Moment bounds for a linear bridge between formally t₂g¹ and t₂g⁵ ions

The cluster has eight orbitals and 10 electrons, with model parameters in eV:
- ion A: orbitals xz, yz and xy at ε = 2, with xz and yz raised by 0.5; U = 6, J = 1
- ligand L: orbitals x and y at ε = 0; no interaction
- ion B: orbitals xz, yz and xy at ε = −14, with xz and yz raised by 0.5; U = 6, J = 1
Each atom has Σ εᵢnᵢ + U Σ nᵢ↑nᵢ↓, plus Kanamori's (U − 5J/2)nᵢnⱼ − 2J Sᵢ·Sⱼ + J(c†ᵢ↑c†ᵢ↓cⱼ↓cⱼ↑ + h.c.) for each pair of its orbitals. The hopping −t Σσ (c†ᵢσ cⱼσ + h.c.) has t = 0.4 for A(xz)–L(x), A(yz)–L(y), B(xz)–L(x) and B(yz)–L(y).

E(S) is this finite model's lowest energy with total spin S, measured from −26.5 eV, the rounded minimum without hopping. Do high-degree operators on single atoms or bilinears between atoms give the better lower bound?

Bounds are rounded outwards (lower ones down, upper ones up). Gaps and percentages come from the printed numbers, and those marked ≤ are rounded up.

Writing n(s) for n electrons with spin s, the interacting atoms have these lowest energies at and near their fillings:
- A: 0(0) at 0; 1(1/2) at 2; 2(0) at 9.268; 2(1) at 7.5
- B: 4(0) at −30; 4(1) at −32; 5(1/2) at −28.5; 6(0) at −22

Without hopping, a lowest state has 1(1/2) on A, 4(0) on L and 5(1/2) on B, at 2 − 28.5. With it, numerical eigenvectors give E(0) ≤ −0.13266, E(1) ≤ −0.13278, E(2) ≤ 1.8634 and E(3) ≤ 10.0929. For certified lower bounds we minimize ⟨H⟩ over symmetric moments that make ⟨X†Y⟩ positive semidefinite for X and Y in one list for the whole cluster, in a state annihilated by Σnᵢ − 10 and by the total Sᶻ − S and S⁺. The list always has 1, c, c† and the bilinears within each atom.

One route adds the bilinears between atoms, which gives the D, Q and G conditions. The other makes each interacting atom's density matrix positive, and adds the spin-½ parts of its cubic operators c†cc and quintic ones c†c†ccc, with adjoints, in which just one orbital, a hopping one, appears an odd number of times. For example, with A's orbitals numbered in order, the commutator of c₁↑ with that atom's energy is 2.5c₁↑ + 6n₁↓c₁↑ + 3n₂↑c₁↑ + 4n₂↓c₁↑ − S⁻₂c₁↓ + c†₁↓c₂↓c₂↑ + 3n₃↑c₁↑ + 4n₃↓c₁↑ − S⁻₃c₁↓ + c†₁↓c₃↓c₃↑. Spin dressing adds Sᶻc↑ + S⁻c↓, with an ion's spin and another atom's hopping electron.

constraints | moments for each S | seconds | E(0) ≥ | E(1) ≥ | gap/|E(1)|
atomic density matrices | 117, 232 | 0.4 | −0.1521 | −0.1489 | 12%
those + cubic | 194, 386 | 0.7 | −0.1420 | −0.1382 | 4.1%
those + cubic + quintic | 897, 1792 | 10 | −0.1411 | −0.1378 | 3.8%
DQG | 157, 366 | 0.8 | −0.13326 | −0.13283 | 0.038%
DQG + atomic density matrices | 195, 442 | 1 | −0.13302 | −0.13283 | ≤0.04%
both routes | 947, 1946 | 16 | −0.13281 | −0.13282 | 0.030%
both + spin dressing | 1109, 2312 | 27 | −0.13280 | −0.13282 | ≤0.04%

For the triplet, which hopping takes down to −0.133 eV, DQG ends within 0.05 meV, while the atomic route leaves 5.02 meV. These are some uncertified optimal moments for S = 1, each rounded on its own, where a hop is Σσ (c†c + h.c.).

mean of | first row | with cubic | DQG | last row | trial state, symmetrized
electrons in A(xz) | 0.016 | 0.012 | 0.009 | 0.009 | 0.009
electrons in A(xy) | 0.995 | 1.000 | 1.000 | 1.000 | 1.000
electrons in L(x) | 1.986 | 1.988 | 1.989 | 1.989 | 1.989
electrons in B(xz) | 1.500 | 1.500 | 1.502 | 1.502 | 1.502
electrons in B(xy) | 2.000 | 2.000 | 2.000 | 2.000 | 2.000
spin squared on A | 0.784 | 0.774 | 0.768 | 0.768 | 0.768
spin squared on B | 0.750 | 0.750 | 0.747 | 0.747 | 0.747
hop A(xz)–L(x) | 0.289 | 0.272 | 0.268 | 0.268 | 0.268
hop L(x)–B(xz) | 0.089 | 0.076 | 0.063 | 0.063 | 0.062
spin product of A and B | 0.238 | 0.243 | 0.249 | 0.249 | 0.249

Scaling every hopping changes the comparison as follows.

S | factor | E(S) ≤ | with cubic | gap | DQG | gap
0 | 0.25 | −0.008324 | −0.00879 | 5.6% | −0.008328 | ≤0.05%
0 | 0.5 | −0.033270 | −0.0353 | 6.1% | −0.033310 | 0.12%
0 | 2 | −0.5242 | −0.5765 | 10% | −0.5316 | 1.4%
0 | 4 | −2.0019 | −2.287 | 14% | −2.0499 | 2.4%
1 | 0.25 | −0.008324 | −0.00854 | 2.6% | −0.008326 | ≤0.03%
1 | 0.5 | −0.033277 | −0.03427 | 3.0% | −0.033282 | ≤0.02%
1 | 2 | −0.52588 | −0.5592 | 6.3% | −0.52665 | 0.15%
1 | 4 | −2.0210 | −2.202 | 9.0% | −2.0299 | 0.44%